Weighted clusters for the spin-1 Heisenberg model on a modulated face-centred cubic lattice, J = (0.5, 1, 1, 0.3)

Spins 1 sit on an infinite face-centred cubic lattice with a periodic pattern of couplings. Its 3D cell has one site (A), and A(1,0,0) is A shifted by (1,0,0) cells. Each cell's six bonds form four symmetry classes:
class 1, J₁ = 0.5: A–A(1,0,0), A–A(1,−1,0) (making sheets)
class 2, J₂ = 1: A–A(1,0,1) (making chains)
class 3, J₃ = 1: A–A(0,0,1), A–A(0,1,1) (making sheets)
class 4, J₄ = 0.3: A–A(0,1,0) (making chains)
H = Σ J Sᵢ·Sⱼ counts each bond once, with ħ = 1. Bound the ground-state energy per site, e.

Bounds are rounded outwards (lower ones down, upper ones up). Unless stated otherwise, gaps and percentages come from the printed numbers.

Let c₁, c₂, c₃, c₄ be the means of ⟨S·S⟩ over each class. Then e = c₁ + c₂ + 2c₃ + 0.3 c₄. Adding angular momenta shows 4c₃ ≥ −5 on a four-arm star (A, A(0,0,1), A(0,0,−1), A(0,1,1), A(0,−1,−1)), 2c₂ + 4c₃ ≥ −7 on a six-arm star (A, A(0,0,1), A(0,0,−1), A(1,0,1), A(−1,0,−1), A(0,1,1), A(0,−1,−1)), c₁ + c₂ + c₃ ≥ −3 on a triangle (A, A(−1,0,0), A(0,0,1)) and 2c₁ + c₂ + 2c₃ + c₄ ≥ −4 on a tetrahedron (A, A(1,0,0), A(0,1,0), A(0,0,−1)). Multiplying by 0.1, 0.15, 0.4 and 0.3 and summing gives e ≥ −3.9500.

Any state bounds e from above. These repeat a unit along the given cell vectors, perhaps with commuting or disjoint gates on top, so that interval arithmetic can evaluate them on the infinite lattice.
optimized unit | repeated by | e ≤
14 unentangled spins | (2,1,1) (2,−3,−1) (1,0,2) | −1.8776
14 spins with 84 commuting gates exp(−iθSᶻSᶻ), one a bond, in local axes | (2,1,1) (2,−3,−1) (1,0,2) | −2.1553
one 10-site and one 2-site cluster | (2,−1,1) (1,1,−1) (0,2,2) | −2.0191
one 10-site and one 2-site cluster joined by four 3-site gates | (2,−1,1) (1,1,−1) (0,2,2) | −2.0927

For Anderson's cluster bound, spread one cell's total couplings, 1 for c₁, 1 for c₂, 2 for c₃ and 0.3 for c₄, over the matching terms in a cluster, to make an operator W. Averaged over its symmetry copies, ⟨W⟩ = e in the ground state, so e ≥ λ for its lowest eigenvalue λ. The weights can be tuned, and other terms added with weights that cancel over equivalent places, since neither changes that average. These are five of 38 clusters tried with tuned weights, each the best trade-off of bound and simplicity in its size range, except IV, picked as a weaker contrast:
I, A with four of its twelve neighbours: A, A(−1,0,−1), A(−1,0,0), A(−1,1,0), A(0,−1,−1)
II, a class-2 bond with four of its 18 neighbours: A, A(1,0,1), A(1,0,0), A(0,0,1), A(1,−1,0), A(0,1,1)
III, A with seven of its twelve neighbours: A, A(−1,0,−1), A(−1,0,0), A(−1,1,0), A(0,−1,−1), A(0,−1,0), A(0,0,−1), A(0,0,1)
IV, a class-4 bond with six of its 18 neighbours: A, A(0,1,0), A(0,0,−1), A(0,1,1), A(1,0,1), A(−1,0,−1), A(1,1,1), A(−1,1,−1)
V, A with eight of its twelve neighbours: A, A(−1,0,−1), A(−1,0,0), A(−1,1,0), A(0,−1,−1), A(0,−1,0), A(0,0,−1), A(0,0,1), A(0,1,1)

The table has certified lower bounds on e, with the number of free weights in brackets. The gap is from a row's best bound to the best trial state's energy, relative to that energy's magnitude, 2.1553.
cluster | sites | bonds by class | equal weights | tuned weights | added pair terms | added four-site terms | gap | seconds
I | 5 | 3+1+3+1 | −3.1820 | −3.0026 (4) | −2.9819 (8) | −2.9819 (9) | 38% | <0.1
II | 6 | 4+1+4+2 | −2.9208 | none free | none free | none free | 36% | <0.1
III | 8 | 5+2+7+3 | −3.1344 | −2.7283 (13) | −2.7135 (32) | −2.6934 (83) | 25% | 13
IV | 8 | 4+4+4+3 | −3.4948 | −3.0657 (1) | −3.0647 (2) | none free | 42% | 0.6
V | 9 | 5+3+8+4 | −3.1500 | −2.6063 (16) | −2.5898 (48) | not run | 20% | 11
On V, tuned weights close 55% of the gap from −3.1500 and added pair terms 1.7%. The 6 sites of II beat the 8 of IV by 0.1439.

Number the sites of III from 1 to 8. Each row's terms share its weight evenly.
for | terms | equal weight | mean in a ground state of that W | tuned weight
c₁ | 1–3 | 0.2 | 0.609 | 0.384
c₁ | 1–4 | 0.2 | −0.485 | 0.118
c₁ | 2–5 | 0.2 | −0.368 | 0.247
c₁ | 2–7 | 0.2 | −0.300 | 0.24
c₁ | 3–6 | 0.2 | 0.019 | 0.011
c₂ | 1–2 | 0.5 | −0.452 | 0.772
c₂ | 3–8 | 0.5 | −1.599 | 0.228
c₃ | 1–5 | 2/7 | −0.672 | 0.547
c₃ | 1–7 | 2/7 | −1.246 | 0.545
c₃ | 1–8 | 2/7 | −0.980 | 0.501
c₃ | 2–3 | 2/7 | −1.086 | 0.188
c₃ | 2–4 | 2/7 | −1.161 | 0.168
c₃ | 5–6 | 2/7 | −1.819 | 0.003
c₃ | 6–8 | 2/7 | −0.474 | 0.048
c₄ | 1–6 | 0.1 | 0.541 | 0.044
c₄ | 3–4 | 0.1 | 0.228 | 0.047
c₄ | 5–7 | 0.1 | 0.444 | 0.209
Equal weights let c₃ be −1.819 on 5–6 but −0.474 on the equivalent 6–8. Tuning gives these two terms the weights 0.0030 and 0.048, and both means become −1.090 in a mixture of the tuned W's lowest states. For total Sᶻ = 0, 1, 2, 3, 4, W's lowest levels are −2.7291, −2.7291, −2.7282, −2.7281, −2.7092, and no other sector goes below the least of them. With these rounded weights, interval Cholesky factorization proves W ≥ −2.7291, so e ≥ −2.7291. The table's −2.7283 comes from a separate certificate, with the weights tuned to seven decimals.

That optimum still tells apart operators that the lattice makes equivalent. Added terms equalize the sets (a), (b) and (c) in turn, each the best of up to four tried, using twelve of the 19 further free weights.
set | added terms | mean just before its turn | weight
(a) | (S·S)² on 1–5 | 2.060 | 0.003
(a) | (S·S)² on 1–7 | 2.054 | −0.002
(a) | (S·S)² on 1–8 | 2.109 | 0.007
(a) | (S·S)² on 2–3 | 2.209 | 0.036
(a) | (S·S)² on 2–4 | 1.913 | −0.036
(a) | (S·S)² on 5–6 | 2.180 | 0.001
(a) | (S·S)² on 6–8 | 1.969 | −0.009
(b) | (S·S)² on 1–3 | 1.261 | −0.021
(b) | (S·S)² on 1–4 | 1.339 | 0.087
(b) | (S·S)² on 2–5 | 1.248 | −0.028
(b) | (S·S)² on 2–7 | 1.250 | −0.025
(b) | (S·S)² on 3–6 | 1.240 | −0.013
(c) | (S·S)² on 1–6 | 1.053 | −0.004
(c) | (S·S)² on 3–4 | 1.075 | 0.028
(c) | (S·S)² on 5–7 | 1.007 | −0.024
The 17 earlier weights are now 0.361, 0.17, 0.232, 0.228, 0.009, 0.751, 0.249, 0.569, 0.562, 0.546, 0.18, 0.096, 0.007, 0.04, 0.044, 0.055, 0.201. With this rounding, W ≥ −2.7160, so e ≥ −2.7160, a gain of 0.0131. With unrounded weights, the three steps bring 65.2%, 27.4% and 7.4% of the gain. The table's −2.7135 comes from a separate certificate, with all 32 free weights tuned to seven decimals.

The best lower bound is the table's entry for V with added pair terms, whose certificate isn't printed. So −2.5898 ≤ e ≤ −2.1553, which is 0.2777 to 0.7122 below the unentangled state's −1.8776.
uncertified mean | optimum of cluster V | best trial state | difference × coefficient in e
c₁ | −0.0122 | −0.0089 | 0.0033
c₂ | −0.8980 | −0.6931 | 0.2049
c₃ | −0.9303 | −0.8510 | 0.1586
c₄ | 0.6035 | 0.8291 | 0.0677
The last column adds up to 0.4345, which is cluster V's gap.

Retuning cluster III, without added terms, at other values of J₁ gives these bounds, beside its uncertified means:
J₁ | e ≥ | c₁ | c₂ | c₃ | c₄
−0.1 | −3.6695 | 0.99 | −1.36 | −1.20 | 0.99
0.1 | −3.2743 | 0.98 | −1.39 | −1.19 | 0.97
0.3 | −2.8959 | 0.89 | −1.44 | −1.09 | 0.63
0.7 | −2.9444 | −0.87 | 0.27 | −1.15 | 0.99
0.9 | −3.3637 | −1.18 | 0.64 | −1.09 | 1.00
1.3 | −4.3866 | −1.34 | 0.76 | −0.98 | 0.98
Used as a trial state at another J₁, the original ground state has energy e + (2c₁)(J₁ − 0.5), which can't be below that row's bound. Since e ≤ −2.1553, J₁ = 1.3 gives c₁ ≥ (−4.3866 + 2.1553)/1.6 ≥ −1.395.